Blume–Capel model on the stretched diamond lattice, with J₁, J₂ and D

The infinite stretched diamond lattice has sites (0,0,0), (1,1,1), repeated with periods (2,2,0), (2,−2,0) and (2,0,2), with metric R² = x² + y² + 3z². Each site has a spin S = 0 or ±1, and H = Σ J SᵢSⱼ + Σ D Sᵢ², counting each pair once, with couplings labelled by symmetry class.

class | R² | example | pairs per site
1 | 5 | (0,0,0) to (1,1,1) | 2
2 | 8 | (0,0,0) to (2,2,0) | 2

Bound the ground-state energy per site, E₀, for (J₁, J₂, D) = (−4, 2, 1), (2, 1, 2) and (−5, 1, 1).

With spatial averages Q = ⟨S²⟩ and C = ⟨SᵢSⱼ⟩, the energy per site is E = 2J₁C₁ + 2J₂C₂ + DQ. An inequality that holds in every state of a small cluster can be averaged over all the cluster's symmetry images. That makes it a linear constraint on these moments in any configuration, periodic or not. Below, a, b, c, … are the values on a cluster's sites, in order, and brackets give the classes of their pairs. Each step adds a constraint that the last optimum violates, and minimizes E again. The steps were picked from a wider search, with the final certificate known.

For (−4, 2, 1), E = Q − 8C₁ + 4C₂. Term by term, E ≥ −12 at the moments (Q, C₁, C₂) = (0, 1, −1).
On the pair a (0,0,0), b (1,1,1) [in class 1], the integer N = b−a has ⟨N⟩ = 0 and ⟨N²⟩ = 2Q − 2C₁, so N(N−1) ≥ 0 gives L₁ = Q − C₁ ≥ 0. It was −1 at the last optimum; now linear programming gives E ≥ −11 at (1, 1, −1).
On the triangle a (0,0,0), b (2,2,0), c (1,1,1) [ac, bc in class 1; ab in 2], (2c−a−b)(2c−a−b−1) ≥ 0 gives L₂ = 3Q − 4C₁ + C₂ ≥ 0. It was −2; now E ≥ −7 at (1, 1/2, −1).
On the sites of L₂, ab − ac − bc ≥ −1 in all 3³ states, so L₃ = 1 − 2C₁ + C₂ ≥ 0. It was −1; now E ≥ −11/3 at (1/3, 0, −1).
On (0,0,0), (2,2,0) [in class 2], a² + b² + 2ab ≥ 0 in all 3² states, so L₄ = Q + C₂ ≥ 0. It was −2/3; now E ≥ −7/2 at (1/2, 1/4, −1/2).
On the sites of L₂, a² + b² + 2ab − ac − bc ≥ 0 in all 3³ states, so L₅ = Q − C₁ + C₂ ≥ 0. It was −1/4; now E ≥ −17/5 at (3/5, 2/5, −1/5).
On the sites of L₂, a² + b² + 2c² + 2ab − 3ac − 3bc ≥ 0 in all 3³ states, so L₆ = 2Q − 3C₁ + C₂ ≥ 0. It was −1/5; now E ≥ −10/3 at (2/3, 1/3, −1/3).
The certificate is E + 10/3 = (10/3)L₃ + (1/3)L₅ + (1/3)L₆, in which no term is negative. From above, a search of periodic cells suggests S = −1 where y ≡ 0, 5 mod 6; S = +1 for 2, 3; otherwise S = 0 (6-site cell). Per cell SᵢSⱼ sums to 4 over 12 and −4 over 12 pairs, which matches the optimum, so E₀ = −10/3.
Relative to the ordering energy (a uniformly random configuration’s energy minus this one’s), 2/3 + 10/3 = 4, the gap went 217%, 192%, 92%, 8.3%, 4.2%, 1.7%, 0, and dropping one constraint reopens it to 42% (L₃), 1.7% (L₅) or 1.7% (L₆). For general couplings the multipliers are (2J₂ − 2J₁ − 2D)/3 on L₃, (4J₁ + 8J₂ + D)/3 on L₅ and (D − 2J₁ − 4J₂)/3 on L₆. Varying J₂ alone, the proof holds for 15/8 ≤ J₂ ≤ 9/4. Below 15/8 the structure is beaten by S = +1 everywhere, with moments (1, 1, 1). Above 9/4 it is beaten by S = −1 where y ≡ 0, 1 mod 4; otherwise S = +1 (4-site cell), with moments (1, 0, −1).

For (2, 1, 2), E = 2Q + 4C₁ + 2C₂. With L₁ to L₆, E ≥ −4 at (0, −1, 0).
On the sites of L₂, a² + b² + 2c² + 2ab + 3ac + 3bc ≥ 0 in all 3³ states, so L₇ = 2Q + 3C₁ + C₂ ≥ 0. It was −3; now E ≥ −4/3 at (1, −1/3, −1).
On the sites of L₂, ab + ac + bc ≥ −1 in all 3³ states, so L₈ = 1 + 2C₁ + C₂ ≥ 0. It was −2/3; now E ≥ −4/5 at (3/5, −1/5, −3/5).
On the sites of L₂, a² + b² + 2ab + ac + bc ≥ 0 in all 3³ states, so L₉ = Q + C₁ + C₂ ≥ 0. It was −1/5; now E ≥ −2/3 at (2/3, −1/3, −1/3).
The certificate is E + 2/3 = (2/3)L₇ + (2/3)L₈ + (2/3)L₉. Take S = −1 where y ≡ 0 mod 3; S = +1 for 1; otherwise S = 0 (6-site cell). Per cell SᵢSⱼ sums to −4 over 12 and −4 over 12 pairs, which matches the optimum, so E₀ = −2/3.
Relative to the ordering energy, 4/3 + 2/3 = 2, the gap went 167%, 33%, 6.7%, 0, and dropping one constraint reopens it to 67% (L₇), 17% (L₈) or 6.7% (L₉). As Q = 2/3 + (1/3)L₇ − (2/3)L₈ + (1/3)L₉, any configuration within ε of E₀ has 2/3 − ε ≤ Q ≤ 2/3 + (1/2)ε.

For (−5, 1, 1), E = Q − 10C₁ + 2C₂. With L₁ to L₉, E ≥ −7 at (1, 1, 1).
The certificate is E + 7 = L₁ + 2L₃ + 5(1 − C₁). Take S = +1 everywhere. Per cell SᵢSⱼ sums to 4 over 4 and 4 over 4 pairs, which matches the optimum, so E₀ = −7.
For general couplings the multipliers are D on L₁, 2J₂ on L₃ and −2J₁ − 4J₂ − D on (1 − C₁). Varying J₂ alone, the proof holds for 0 ≤ J₂ ≤ 9/4.

The searches whose results were kept took 0.2 s.